A correlation in the Ising ferromagnet on the edge-decorated triangular lattice

The infinite edge-decorated triangular lattice has sites A, B, C and D in each cell (x,y). The bonds are A–B, A–B(−1,0), B–C, B–C(1,−1), B–D, B–D(0,−1) and their translates, where a bare letter means cell 0. Each site has a spin + or −, and δᵢⱼ is 1 for equal spins and 0 otherwise. The Boltzmann weight has a factor 3^δᵢⱼ for each bond. Up to a shift of the energy's zero, that is H = −ΣJσᵢσⱼ with βJ = 0.549. Bound ⟨δᵢⱼ⟩ on sites B and C(1,−1), averaged over the lattice's symmetries, in any periodic Gibbs state.

Bounds are rounded outwards (lower ones down, upper ones up), and the gaps between them come from the printed numbers.

Averaging over lattice symmetries and reversing all spins keeps a state Gibbs. In a Gibbs state any finite set of free sites has Boltzmann probabilities given its boundary (the Dobrushin–Lanford–Ruelle equations), but the boundary's distribution is unknown. So any quantity's average lies between its least and greatest conditional mean, and terms that average to zero by symmetry may be added to it first. The tables give these conditional means, with one boundary state for each distinct row of means, and in each ⟨X⟩ is the wanted average.

Let site 0 = A be free, with the boundary 1 = B, 2 = B(−1,0). Take X = (δ₀₁ + δ₀₂)/2.
boundary | odds +:− | X
++ | 9:1 | 9/10
+− | 1:1 | 1/2
X is least at +−, so ⟨X⟩ ≥ 1/2. X is greatest at ++, so ⟨X⟩ ≤ 9/10.

Let sites 0 = B(−1,0) and 1 = A be free, with the boundary 2 = A(−1,0), 3 = C(−1,0), 4 = C(0,−1), 5 = D(−1,0), 6 = D(−1,−1), 7 = B. Take X = δ₀₁ and Y = (δ₀₂ + δ₀₃ + δ₀₄ + δ₀₅ + δ₀₆ + δ₁₇)/6. By symmetry ⟨X⟩ = ⟨Y⟩.
boundary | odds ++:+−:−+:−− | X | Y | X − (2/5)(X − Y) | X + (1/16)(X − Y)
++++++ | 729:81:1:1 | 365/406 | 0.981 | 0.932 | 0.894
+++++− | 729:729:1:9 | 369/734 | 669/734 | 0.666 | 0.477
++++−+ | 81:9:1:1 | 41/46 | 37/46 | 0.857 | 165/184
++++−− | 81:81:1:9 | 45/86 | 187/258 | 779/1290 | 0.511
+++−−+ | 9:1:1:1 | 5/6 | 11/18 | 0.744 | 0.847
+++−−− | 9:9:1:9 | 9/14 | 23/42 | 0.605 | 0.649
X − (2/5)(X − Y) is least at ++++−−, so ⟨X⟩ ≥ 779/1290. X + (1/16)(X − Y) is greatest at ++++−+, so ⟨X⟩ ≤ 165/184.

Using every such identity gives a linear program for the boundary states' probabilities. Each row below adds one set of free sites, which replaces any that it contains. Gaps are relative to |⟨δᵢⱼ⟩ − 1/2|, the distance from random states, which is 0.314 at the Monte Carlo estimate ⟨δᵢⱼ⟩ ≈ 0.814.
region added | unknowns | ⟨δᵢⱼ⟩ ≥ | ⟨δᵢⱼ⟩ ≤ | gap | time
each single site | 10 | 0.500 | 0.900 | 127% | 0.02 s
B(−1,0), A | 20 | 0.607 | 0.891 | 90% | 0.02 s
A, B, A(1,0) | 14 | 0.639 | 0.885 | 78% | 0.02 s
B(−1,0), C(−1,0), A | 34 | 0.642 | 0.883 | 77% | 0.04 s
D(−1,−1), B(−1,0), C(−1,0), A | 24 | 0.642 | 0.883 | 77% | 0.04 s
C(1,−1), A, B, C, A(1,0) | 24 | 0.693 | 0.868 | 56% | 0.04 s
D(0,−1), C(1,−1), A, B, C, A(1,0) | 20 | 0.699 | 0.868 | 54% | 0.04 s
D(0,−1), C(1,−1), A, B, C, D, A(1,0) | 8 | 0.699 | 0.868 | 54% | 0.01 s
D(−1,0), A, B, C, D, B(−1,1), C(−1,1), A(0,1) | 80 | 0.701 | 0.868 | 53% | 0.7 s
C(1,−1), D(−1,0), A, B, C, D, B(−1,1), C(−1,1), A(0,1) | 52 | 0.703 | 0.868 | 53% | 0.5 s

In row 8, the range is [0.699, 0.883] from one region and its own symmetries alone, the same with identities between single sites and [0.699, 0.868] with those between pairs. The largest shifts, in total variation, that each neighbour alone can cause in a site's distribution sum to as much as 6×2/5 = 2.40, so Dobrushin's criterion does not apply. With the weight 3^(δᵢⱼ) changed to w^(δᵢⱼ), row 8 gives [0.596, 0.609] at w = 3/2, [0.649, 0.712] at w = 2, [0.730, 0.959] at w = 5 and [0.742, 0.985] at w = 8.